A lower bound on the ³P energy of Ti¹⁸⁺, starting from three moments of the distance between electrons

In Ti¹⁸⁺, N = 4 electrons move around a fixed nucleus of charge Z = 22. In atomic units their nonrelativistic Hamiltonian is H = Σ h_i + Σ 1/r_ij, with h = −½∇² − Z/r and the second sum over the 6 pairs. We bound E, the lowest energy with total spin S = 1, orbital angular momentum L = 1 and even parity, in the continuum and not just in a basis set. H conserves those and the z components of S and L, so we fix them all. States and levels of H always mean those of this sector. Working is shown rounded, but the final bounds have been verified in interval arithmetic from the exact integrals. Bounds on E are rounded outwards, and the windows between them come from the printed numbers. Some other working uses unrounded values, so its last digits may not match, and a number printed as zero may only be small.

Shells and pairs
The levels of h are −Z²/2n², which is −242 for the K shell (1s) and −60.5 for the L shell (2s and 2p). Call everything orthogonal to them external, or X. There h ≥ −Z²/18 = −26.89. The lowest occupation of the shells is K²L², with a one-electron energy of −(5/4)Z² = −605. Its only ³P term comes from the configuration 1s² 2p².

The mean of any function of r₁₂ in a pair state is a combination of the direct and exchange radial integrals F^k and G^k of its k-th Legendre component. For Z = 1 these are:
integral | r₁₂ | 1/r₁₂ | 1/r₁₂²
F⁰(1s,1s) | 35/16 | 5/8 | 2/3
F⁰(1s,2s) | 1007/162 | 17/81 | 0.09007
G⁰(1s,2s) | −896/19683 | 16/729 | 512/10935
F⁰(1s,2p) | 2549/486 | 59/243 | 0.08833
G¹(1s,2p) | −896/2187 | 112/2187 | 256/3645
F⁰(2p,2p) | 1815/256 | 93/512 | 11/210
F²(2p,2p) | −165/256 | 45/512 | 2/21

They scale as 1/Z, Z and Z². Here are the pair states at Z = 22, with the mean number of pairs that the ³P term has in each.
pair | number | integrals | ⟨r₁₂⟩ | ⟨1/r₁₂⟩ | ⟨1/r₁₂²⟩
1s² ¹S | 1 | F⁰ | 0.09943 | 13.75 | 322.7
1s2s ¹S | 0 | F⁰ + G⁰ | 0.2805 | 5.100 | 66.25
1s2s ³S | 0 | F⁰ − G⁰ | 0.2846 | 4.134 | 20.93
1s2p ¹P° | 1 | F⁰ + (1/3)G¹ | 0.2322 | 5.717 | 54.08
1s2p ³P° | 3 | F⁰ − (1/3)G¹ | 0.2446 | 4.966 | 31.42
2p² ³P | 1 | F⁰ − (1/5)F² | 0.3281 | 3.609 | 16.13

The upper bound
Summed over the pairs, the repulsion is 13.75 + 5.717 + 3·4.966 + 3.609 = 37.97, so the hydrogenic state has the energy −567.03. With Z − q in place of Z in its orbitals, it has −(5/4)(Z² − q²) + 1.726(Z − q). That is least at q = 0.690, and gives E ≤ −567.62. Hydrogenic orbitals with the separate charges 21.6 for 1s and 20 for 2p give E ≤ −568.13.

A first lower bound
Bazley's inequality says that 1/r₁₂ ≥ Π(Π r₁₂ Π)⁻¹Π for any projector Π on pair states. For each pair we may choose Π according to where the other electrons are, since that commutes with everything that acts on the pair. Take Π to project on the KK, KL or LL pair states, whichever makes the number of K electrons 2. The resulting Hamiltonian conserves the occupation of the shells. With two K electrons, each pair within the K and L shells keeps a repulsion of 1/⟨r₁₂⟩. All other pairs keep nothing.

In K²L² the repulsion kept is 10.06 + 4.307 + 3·4.088 + 3.048 = 29.68, which gives an energy of −575.32. In K²LX, the K and L electrons must have spin 1/2. Of such terms, 1s² 2s ²S keeps the least repulsion, 10.06 + (1/2)·3.565 + (3/2)·3.513 = 17.11. In the same way, each other occupation that occurs in the sector has a floor under its energy.
occupation | one-electron energy ≥ | lowest term | repulsion kept | floor
K²LX | −571.39 | 1s² 2s ²S | 17.11 | −554.28
K²X² | −537.78 | 1s² ¹S | 10.06 | −527.72
KL³ | −423.50 | – | 0 | −423.50
KL²X | −389.89 | – | 0 | −389.89
KLX² | −356.28 | – | 0 | −356.28
L⁴ | −242.00 | – | 0 | −242.00
L³X | −208.39 | – | 0 | −208.39
L²X² | −174.78 | – | 0 | −174.78
Of the remaining occupations that symmetry doesn't rule out, KX³ has the lowest floor, −322.67.
Every floor is higher, so E ≥ −575.33.

Spending the spare energy
The other occupations have energy to spare, and we can trade it for more repulsion in the lowest one. Write V = 1/r₁₂, W = Π(Π r₁₂ Π)⁻¹Π and Q = 1 − Π. Bazley's inequality loses Δ = ΠVΠ − W. For any operator Y, expanding (1 − r₁₂Y)†V(1 − r₁₂Y) ≥ 0 gives V ≥ Y + Y† − Y†r₁₂Y. With Y = (1 − τ)W + τVΠ, that is V ≥ ΠVΠ − (1 − τ)²Δ + τ(QVΠ + ΠVQ). The last term takes the pair out of Π, and we remove it by completing a square with any κ > 0:
V ≥ ΠVΠ − (1 − τ)²Δ − τ²σ²/κ − κQ, where σ² = ΠV²Π − (ΠVΠ)².
The best τ is Δκ/(Δκ + σ²), which recovers τΔ. In return, a pair that is outside Π now attracts with strength κ. We use this only where the other electrons' shells are those of K²L² less a pair in Π, with its own κ and τ for KK, KL and LL pairs, and keep Bazley's inequality elsewhere.

For example, 1s2p ³P° has Δ = 4.966 − 1/0.2446 = 0.878 and σ² = 31.42 − 4.966² = 6.76. For small κ a class of pairs recovers about κΔ²/σ². Q can be divided as well. Let a pair with both electrons external pay κ′ in place of κ. If σ′² is the share of σ² that comes from such states, then σ²/κ becomes (σ² − σ′²)/κ + σ′²/κ′. Finding σ′² takes further exact integrals, beyond the three moments. Summed over the pairs:
pairs | Δ | σ² | σ′² | Δ²/σ²
KK | 3.69 | 134 | 92.7 | 0.10
KL | 4.04 | 41.7 | 15.5 | 0.39
LL | 0.562 | 3.11 | 1.75 | 0.10

Each other occupation pays for every pair whose removal leaves the same shells as removing a pair from K²L². Its spare energy, the height of its floor above −575.32, has to cover both that payment and the gain in the bound.
occupation | spare energy | payment
K²LX | 21.05 | 2κ_KL + κ_LL
K²X² | 47.60 | κ′_LL
KL³ | 151.8 | 3κ_KK + 3κ_KL
KL²X | 185.4 | κ_KK + 2κ_KL
KLX² | 219.0 | κ′_KL
L⁴ | 333.3 | 6κ_KK
L³X | 366.9 | 3κ_KK
L²X² | 400.5 | κ′_KK

The occupation with the least to spare for each payment is K²LX. A unit of its spare energy buys at first 0.39/2 = 0.20 from KL pairs or 0.10 from LL pairs, if κ′ = κ. It pays nothing for KK pairs, so only the other occupations limit κ_KK. We optimize the prices in several forms, to two digits, and note which occupation has the least left over.
form | κ_KK | κ_KL | κ_LL | κ′_KK | κ′_KL | κ′_LL | least left over | gain
all equal | 6.2 | 6.2 | 6.2 | 6.2 | 6.2 | 6.2 | K²LX | 2.36
only KK pairs | 49 | 0 | 0 | 49 | 0 | 0 | KL³ | 2.12
only KK and KL pairs | 40 | 8.6 | 0 | 40 | 8.6 | 0 | K²LX | 3.78
only KK and LL pairs | 49 | 0 | 18 | 49 | 0 | 18 | K²LX | 2.55
κ′ = κ in each class | 41 | 7.6 | 2 | 41 | 7.6 | 2 | K²LX | 3.83
all free | 42 | 6.9 | 2.1 | 390 | 210 | 42 | KL³ | 5.10

The proof
KK pairs: σ²/κ is 40.9/42 + 92.7/390 = 1.21, so take τ = 0.75 ≈ 3.69/(3.69 + 1.21). The loss is 0.25²·3.69 + 0.75²·1.21 = 0.912.
KL pairs: σ²/κ is 26.2/6.9 + 15.5/210 = 3.87, so take τ = 0.51 ≈ 4.04/(4.04 + 3.87). The loss is 0.49²·4.04 + 0.51²·3.87 = 1.98.
LL pairs: σ²/κ is 1.36/2.1 + 1.75/42 = 0.689, so take τ = 0.45 ≈ 0.562/(0.562 + 0.689). The loss is 0.55²·0.562 + 0.45²·0.689 = 0.309.
So K²L² keeps a repulsion of 37.97 − 3.19 = 34.78, for an energy of −570.22. After paying, the lowest other floors are −423.50 − 3·42 − 3·6.9 = −570.20 for KL³, −554.28 − 2·6.9 − 2.1 = −570.18 for K²LX and −527.72 − 42 = −569.72 for K²X².

Result
−570.23 ≤ E ≤ −568.13. The window of 2.10 is 5.5% of the hydrogenic state's repulsion, where Bazley's inequality alone left 7.20. For comparison, we try the hydrogenic states of four other terms, each at its best q. Only 1s² 2s² with 1s² 2p² ¹S comes out below our window. It has a repulsion of 1.559Z, so with q = 0.624 its energy is at most −571.18. That proves that the lowest ³P state lies at least 0.95 above the lowest ¹S state.